Symmetry sectors of the spin-1/2 XXZ model on a graph of six sites and eight bonds

The bonds ⟨ij⟩ are 1–2, 2–3, 2–4, 3–5, 3–6, 4–5, 4–6, 5–6. H = Σ J [SᵢˣSⱼˣ + SᵢʸSⱼʸ + Δ SᵢᶻSⱼᶻ], in the sector whose total Sᶻ is N below its maximum. Enclose the lowest eigenvalue E₀, and find its symmetry, for
  (a) N = 3; J = 4; Δ = 1
  (b) N = 3; J = 8 on 1–2 and 4 elsewhere; Δ = 1

Bounds are rounded outwards (lower ones down, upper ones up), and the distance from E₀ to the levels of any other sector is rounded down.

(a) Split the 20 states by their signs under the site swap (3 4)(5 6), the site swap (3 4) and ↑ ↔ ↓. In a sector, the amplitudes of a few configurations fix the rest, and each row below gives Hψ at one of them.

Sector (+ + +), on ↓↓↓↑↑↑, ↓↓↑↑↓↑, ↓↑↓↓↑↑, ↓↑↓↑↓↑, ↓↑↑↑↓↓: [[2, 4, 2, 0, 0], [4, 0, 0, 4, 0], [4, 0, −6, 8, 2], [0, 2, 2, 2, 2], [0, 0, 2, 8, −2]]. Its characteristic polynomial is x⁵ + 4x⁴ − 84x³ − 272x² + 1088x + 2560 = (x − 8)(x + 2)(x³ + 10x² − 8x − 160). At x = −8.9 − u, x³ + 10x² − 8x − 160 is −(u³ + 16.7u² + 51.63u + 1.669), which has no zero for u ≥ 0, and at x = −8.8 it has the other sign, 3.328. The factor x + 2 vanishes at −2 and x − 8 vanishes at 8. So the lowest root lies between −8.9 and −8.8.

Sector (+ + −), on ↓↓↓↑↑↑, ↓↓↑↑↓↑, ↓↑↓↓↑↑, ↓↑↓↑↓↑, ↓↑↑↑↓↓: [[2, 4, 2, 0, 0], [4, 0, 0, 4, 0], [4, 0, −6, 8, −2], [0, 2, 2, −2, 2], [0, 0, −2, 8, −2]]. Its polynomial is x⁵ + 8x⁴ − 60x³ − 272x² + 192x + 1024 = (x − 2)(x² − 4x − 16)(x² + 14x + 32). The factor x² + 14x + 32 first vanishes at −7 − √17 ≈ −11.12 and x² − 4x − 16 first vanishes at 2 − 2√5 ≈ −2.47. The lowest root is −7 − √17 ≈ −11.1231.

Sector (+ − +), on ↓↑↓↑↓↑: one level, −2.

Sector (+ − −), on ↓↑↓↑↓↑: one level, −6.

Sector (− + +), on ↓↓↑↑↓↑, ↓↑↓↑↓↑: [[−4, 4], [2, −6]]. Each diagonal entry, less the sizes of the rest of its row, gives the start of a Gershgorin disc: −8, −8. So no level is below −8.

Sector (− + −), on ↓↓↑↑↓↑, ↓↑↓↑↓↑: [[−4, 4], [2, −2]]. Gershgorin's discs start at −8, −4. So no level is below −8.

Sector (− − +), on ↓↓↓↑↑↑, ↓↑↓↑↓↑: [[2, 0], [0, −2]]. Gershgorin's discs start at 2, −2. So no level is below −2.

Sector (− − −), on ↓↓↓↑↑↑, ↓↑↓↑↓↑: [[2, 0], [0, 2]]. Gershgorin's discs start at 2, 2. So no level is below 2.

So E₀ = −7 − √17 ≈ −11.1231, in sector (+ + −). Every level of the other sectors is at least 2.22 higher. A bound from the fully symmetric sector alone would have been false.

(b) Split the 20 states by their signs under the site swap (3 4)(5 6), the site swap (3 4) and ↑ ↔ ↓.

Sector (+ + +), on ↓↓↓↑↑↑, ↓↓↑↑↓↑, ↓↑↓↓↑↑, ↓↑↓↑↓↑, ↓↑↑↑↓↓: [[3, 4, 2, 0, 0], [4, 1, 0, 4, 0], [4, 0, −7, 8, 4], [0, 2, 2, 3, 2], [0, 0, 4, 8, −3]]. Its polynomial is x⁵ + 3x⁴ − 114x³ − 214x² + 2161x + 2259 = (x − 9)(x + 1)(x³ + 11x² − 17x − 251). At x = −10.3 − u, x³ + 11x² − 17x − 251 is −(u³ + 19.9u² + 74.67u + 1.637), and at x = −10.2 it is 5.632. The factor x + 1 vanishes at −1 and x − 9 vanishes at 9. So the lowest root lies between −10.3 and −10.2.

Sector (+ + −), on ↓↓↓↑↑↑, ↓↓↑↑↓↑, ↓↑↓↓↑↑, ↓↑↓↑↓↑, ↓↑↑↑↓↓: [[3, 4, 2, 0, 0], [4, 1, 0, 4, 0], [4, 0, −7, 8, −4], [0, 2, 2, −5, 2], [0, 0, −4, 8, −3]]. Its polynomial is x⁵ + 11x⁴ − 66x³ − 406x² − 191x + 651 = (x − 7)(x − 1)(x + 3)(x² + 16x + 31). The lowest root is −8 − √33 ≈ −13.7446.

Sector (+ − +), on ↓↑↓↑↓↑: one level, −1.

Sector (+ − −), on ↓↑↓↑↓↑: one level, −9.

Sector (− + +), on ↓↓↑↑↓↑, ↓↑↓↑↓↑: [[−3, 4], [2, −9]]. Gershgorin's discs start at −7, −11. So no level is below −11.

Sector (− + −), on ↓↓↑↑↓↑, ↓↑↓↑↓↑: [[−3, 4], [2, −1]]. Gershgorin's discs start at −7, −3. So no level is below −7.

Sector (− − +), on ↓↓↓↑↑↑, ↓↑↓↑↓↑: [[3, 0], [0, −5]]. Gershgorin's discs start at 3, −5. So no level is below −5.

Sector (− − −), on ↓↓↓↑↑↑, ↓↑↓↑↓↑: [[3, 0], [0, 3]]. Gershgorin's discs start at 3, 3. So no level is below 3.

So E₀ = −8 − √33 ≈ −13.7446, in sector (+ + −). Every level of the other sectors is at least 2.74 higher. A bound from the fully symmetric sector alone would have been false.